The order of the low levels of HeH₄⁴⁺ (trigonal bipyramid, R = 1 bohr)

Two electrons move in the continuum around fixed nuclei: He and H(1) are the poles of a trigonal bipyramid with every edge R, and H(2), H(3) and H(4) go round its equator, where R = 1. In atomic units Ĥ = h₁ + h₂ + 1/r₁₂, with h = −∇²/2 − 2/r_He − 1/r_H(1) − 1/r_H(2) − 1/r_H(3) − 1/r_H(4). Energies omit the nuclear repulsion, 6·1/1 + 3·2/1 + 2/1.633 ≈ 13.225. The point group is C3v, with He at (0, 0, 0.68), H(1) at (0, 0, −0.95) and H(2) at (0.58, 0, −0.14) and the others placed by symmetry. Levels are numbered 1¹A₁, 2¹A₁, … in each sector. How much of their order can be proved?

Bounds are rounded outwards (lower ones down, upper ones up). Gaps come from the printed numbers.

The states of h below −0.92 are counted by the eigenvalues above 1 of its Birman–Schwinger kernel. Expanding that in 1925 Sturmians, with a bound on the rest, shows that eigenvalue number 30 is at most 0.944, so there are only 29: 10×a₁ + 9×e + a₂. Gaussian orbitals |i⟩ approximate those, and 4×a₁ + 3×e more allow for correlation. Bounds on their residuals prove h ≥ Σ eᵢ|i⟩⟨i| − 0.92(1 − P), where P projects on all 39. These are the main ones used below, with their radius about the centre of charge, their mean inverse distance from each kind of centre (which shows where they sit) and their e:

orbital | √⟨r²⟩ | ⟨1/r_He⟩ | ⟨1/r_H(1)⟩ | ⟨1/r_H(2)⟩ | e
1a₁ | 0.804 | 1.72 | 0.90 | 1.29 | −6.075
2a₁ | 1.10 | 1.42 | 1.24 | 1.01 | −4.189
1e | 1.23 | 0.88 | 0.77 | 1.06 | −3.426
3a₁ | 1.83 | 0.73 | 0.74 | 0.72 | −2.524
4a₁ | 1.8 | 0.82 | 0.85 | 0.70 | −2.268
2e | 1.9 | 0.66 | 0.62 | 0.62 | −1.971

Without repulsion a configuration has its bare energy, the sum of its e. A state with an electron outside P is only known to lie above −6.075 − 0.92 = −6.995, a ceiling on every bound from these orbitals. Bazley's projection restores part of the repulsion: by Cauchy–Schwarz, 1/r₁₂ is at least the operator that is (Q r₁₂ Q)⁻¹ on a set Q of configurations and 0 elsewhere, so that replacement lowers every level. Here Q holds all 1521 products, and the true Ĥ in the same space gives upper bounds (31 s). Each gap is relative to the level's distance below the one-electron ion at −6.073.

level | leading configuration (uncertified) | its bare energy | lower | upper | gap
1¹A₁ | (1a₁)² 98% | −6.075 − 6.075 = −12.150 | −11.005 | −10.946 | 1.2%
1³A₁ | 1a₁ 2a₁ 99% | −6.075 − 4.189 = −10.264 | −9.510 | −9.497 | 0.38%
2¹A₁ | 1a₁ 2a₁ 95% | −6.075 − 4.189 = −10.264 | −9.160 | −9.084 | 2.5%
1³E | 1a₁ 1e 99% | −6.075 − 3.426 = −9.501 | −8.760 | −8.745 | 0.56%
1¹E | 1a₁ 1e 96% | −6.075 − 3.426 = −9.501 | −8.575 | −8.526 | 2.0%
2³A₁ | 1a₁ 3a₁ 95% | −6.075 − 2.524 = −8.599 | −8.015 | −8.004 | 0.57%
3¹A₁ | 1a₁ 3a₁ 91% | −6.075 − 2.524 = −8.599 | −7.933 | −7.896 | 2.0%
4¹A₁ | 1a₁ 4a₁ 74% | −6.075 − 2.268 = −8.343 | −7.753 | −7.734 | 1.1%
3³A₁ | 1a₁ 4a₁ 95% | −6.075 − 2.268 = −8.343 | −7.738 | −7.717 | 1.3%
2³E | 1a₁ 2e 95% | −6.075 − 1.971 = −8.046 | −7.496 | −7.477 | 1.4%
2¹E | 1a₁ 2e 92% | −6.075 − 1.971 = −8.046 | −7.494 | −7.471 | 1.6%

The same calculation puts every other level at −7.445 or above, so exactly 4·1 + 2·2 + 3·3 + 2·6 = 29 states lie lower, counting each level's spin and spatial degeneracy. The proved order is 1¹A₁ < 1³A₁ < 2¹A₁ < 1³E < 1¹E < 2³A₁ < 3¹A₁ < {4¹A₁, 3³A₁} < {2³E, 2¹E}, with overlapping enclosures in braces.

Separate Temple–Lehmann bounds with correlated Gaussians narrow 1¹A₁ to [−10.950863, −10.950804], 1³A₁ to [−9.498724, −9.498422], 2¹A₁ to [−9.09304, −9.09281] and 1³E to [−8.747399, −8.746611].

Where one configuration makes up at least half of both a triplet and a singlet of the same symmetry, the best of these enclosures test Hund's rule. The means are those of the pure configuration in each spin:

configuration | levels | ⟨r₁₂⟩ | ⟨1/r₁₂⟩ | singlet − triplet | lower level
1a₁ 2a₁ | 1³A₁, 2¹A₁ | 1.46, 1.06 | 0.785, 1.28 | [0.405382, 0.405914] | triplet
1a₁ 1e | 1³E, 1¹E | 1.48, 1.23 | 0.779, 1.06 | [0.171611, 0.221399] | triplet
1a₁ 3a₁ | 2³A₁, 3¹A₁ | 1.88, 1.82 | 0.626, 0.781 | [0.071, 0.119] | triplet
1a₁ 4a₁ | 3³A₁, 4¹A₁ | 1.82, 1.79 | 0.647, 0.741 | [−0.036, 0.004] | undecided
1a₁ 2e | 2³E, 2¹E | 1.96, 1.94 | 0.603, 0.649 | [−0.017, 0.025] | undecided